Casimir bounds for V₁₁ as a ring of 10 with one edge capped

All 11 sites are V⁴⁺ (s = 1/2). H = Σ J Sᵢ·Sⱼ over 12 bonds (model values, cm⁻¹):
J = 100 on 1–2, 3–4, 5–6, 6–7, 7–8, 9–10
J = 60 on 1–10, 1–11, 2–3, 2–11, 4–5, 8–9
Bound E₀, the lowest of its 2048 energies, by splitting H into solvable pieces.

Bounds are rounded outwards (lower ones down, upper ones up). Gaps, the slack and its shares come from the printed numbers.

If H is a sum of pieces, E₀ is at least the sum of their lowest eigenvalues. S(A) sums the spins on the sites A, so S(A)² = Σ s(s+1) + 2Σ Sᵢ·Sⱼ. Two such spins of sizes a and b, coupled to c (written a ⊗ b → c), have S(A)·S(B) = [c(c+1) − a(a+1) − b(b+1)]/2. Images are under (1 2)(3 10)(4 9)(5 8)(6 7).

Minimizing each bond, E₀ ≥ −6×100×(1/2)×(1/2 + 1) − 6×60×(1/2)×(1/2 + 1) = −720. That would need S₁·S(2,10,11) = −3×0.75 = −2.25, below its minimum −1.25.

A star is a site with some of its neighbours. A linear program shares the couplings among stars:
  50 S₁·S(2,10,11) ≥ −50×(1/2)×(3/2 + 1) = −62.5; likewise S₂·S(1,3,11)
  10 S₃·S(2,4) ≥ −10×(1/2)×(1 + 1) = −10; likewise S₁₀·S(1,9)
  10 S₄·S(3,5) ≥ −10×(1/2)×(1 + 1) = −10; likewise S₉·S(8,10)
  50 S₅·S(4,6) ≥ −50×(1/2)×(1 + 1) = −50; likewise S₈·S(7,9)
  50 S₆·S(5,7) ≥ −50×(1/2)×(1 + 1) = −50; likewise S₇·S(6,8)
  10 S₁₁·S(1,2) ≥ −10×(1/2)×(1 + 1) = −10
  80 S₃·S₄ ≥ −80×(1/2)×(1/2 + 1) = −60; likewise S₉·S₁₀
Pairs in several pieces get their full J: 2×50 = 100 on 1–2, 5–6, 6–7; 50 + 10 = 60 on 1–10, 1–11, 4–5; 80 + 2×10 = 100 on 3–4 (and pairs equivalent by symmetry). So E₀ ≥ −2×62.5 − 2×10 − 2×10 − 2×50 − 2×50 − 10 − 2×60 = −495. No weights do better: ⟨Sᵢ·Sⱼ⟩ = −0.5 on 1–2, 1–11, 2–11; −0.25 on 1–10, 2–3, 4–5, 6–7, 8–9; −0.75 on 3–4, 5–6, 7–8, 9–10 obeys all such inequalities at this energy. But it makes S(1,2,11)² = 2.25 + 2×(−3×0.5) = −0.75, below its minimum 0.75.

Adding triangles:
  20 S₁·S(2,10) ≥ −20×(1/2)×(1 + 1) = −20; likewise S₂·S(1,3)
  30 S(1,2,11)² ≥ 30×(1/2)×(3/2) = 22.5
  40 S₃·S(2,4) ≥ −40×(1/2)×(1 + 1) = −40; likewise S₁₀·S(1,9)
  60 S₄·S(3,5) ≥ −60×(1/2)×(1 + 1) = −60; likewise S₉·S(8,10)
  50 S₆·S(5,7) ≥ −50×(1/2)×(1 + 1) = −50; likewise S₇·S(6,8)
  50 S₅·S₆ ≥ −50×(1/2)×(1/2 + 1) = −37.5; likewise S₇·S₈
Pairs in several pieces get their full J: 60 + 2×20 = 100 on 1–2; 40 + 20 = 60 on 1–10; 60 + 40 = 100 on 3–4; 2×50 = 100 on 5–6, 6–7 (and pairs equivalent by symmetry). Subtract the squares' s(s+1) terms, 90×0.75 = 67.5. So E₀ ≥ −2×20 + 22.5 − 2×40 − 2×60 − 2×50 − 2×37.5 − 67.5 = −460.

Any state's mean energy bounds E₀ from above. A collinear state with 2, 4, 6, 8, 10 down frustrates 1–11 and gives −6×25 − 5×15 + 15 = −210. In a coupled state Sᵢ acts as gᵢS(A) (projection theorem), with g = 1 at first. Joining A to B adds the energy K times the product S(A)·S(B), where K = Σ J gᵢgⱼ over the bonds between them:
  S₅ with S₆, 1/2 ⊗ 1/2 → 0: product (0 − 0.75 − 0.75)/2 = −0.75, K = 100, energy −75.
  S₉ with S₁₀, 1/2 ⊗ 1/2 → 0: product (0 − 0.75 − 0.75)/2 = −0.75, K = 100, energy −75.
  S₇ with S₈, 1/2 ⊗ 1/2 → 0: product (0 − 0.75 − 0.75)/2 = −0.75, K = 100, energy −75.
  S₁ with S₂, 1/2 ⊗ 1/2 → 0: product (0 − 0.75 − 0.75)/2 = −0.75, K = 100, energy −75.
  S₃ with S₄, 1/2 ⊗ 1/2 → 0: product (0 − 0.75 − 0.75)/2 = −0.75, K = 100, energy −75.
So E₀ ≤ −5×75 = −375, with S = 1/2 carried by S₁₁.

method | certified E₀ | relative gap to −404.93
12 bonds | ≥ −720.00 | 78%
+ 17 stars | ≥ −495.00 | 22%
+ 1 triangle | ≥ −460.00 | 14%
+ mixtures of S(A)², S(B)², S(A)·S(B) on pairs, ≤ 6 connected sites, stars or bicliques (<0.1 s) | ≥ −460.00 | 14%
SDP, ⟨O†O⟩ ≥ 0 for O linear in the spins (30 moments, <0.1 s) | ≥ −642.41 | 59%
SDP, O quadratic (540 moments, 0.4 s) | ≥ −405.95 | 0.25%
collinear | ≤ −210.00 | 48%
coupled | ≤ −375.00 | 7.4%
diagonalization (blocks ≤ 165, <0.1 s) | −404.94 to −404.93 | 0

Uncertified ⟨Sᵢ·Sⱼ⟩, averaged over images, in the ground state (coupled state in brackets): −0.674 (−0.750) on 1–2, −0.182 (0.000) on 1–10, −0.018 (0.000) on 1–11, −0.680 (−0.750) on 3–4, −0.182 (0.000) on 4–5, −0.638 (−0.750) on 5–6, −0.283 (0.000) on 6–7. The last split's slack, −404.93 + 460 = 55.07, divides among its pieces by how far their means in that state (from unrounded correlations) exceed their minima:
piece | mean | minimum | share with images
60 S₄·S(3,5) | −51.7 | −60 | 30%
50 S₅·S₆ | −31.9 | −37.5 | 20%
40 S₃·S(2,4) | −34.5 | −40 | 20%
50 S₆·S(5,7) | −46.0 | −50 | 15%
20 S₁·S(2,10) | −17.1 | −20 | 11%
30 S(1,2,11)² | 25.0 | 22.5 | 5%
Rounding makes the shares total 101%.

Diagonalization finds S = 1/2 for the ground state. It puts other total spins, led by 3/2, above −351.42, so at least 53.51 cm⁻¹ higher.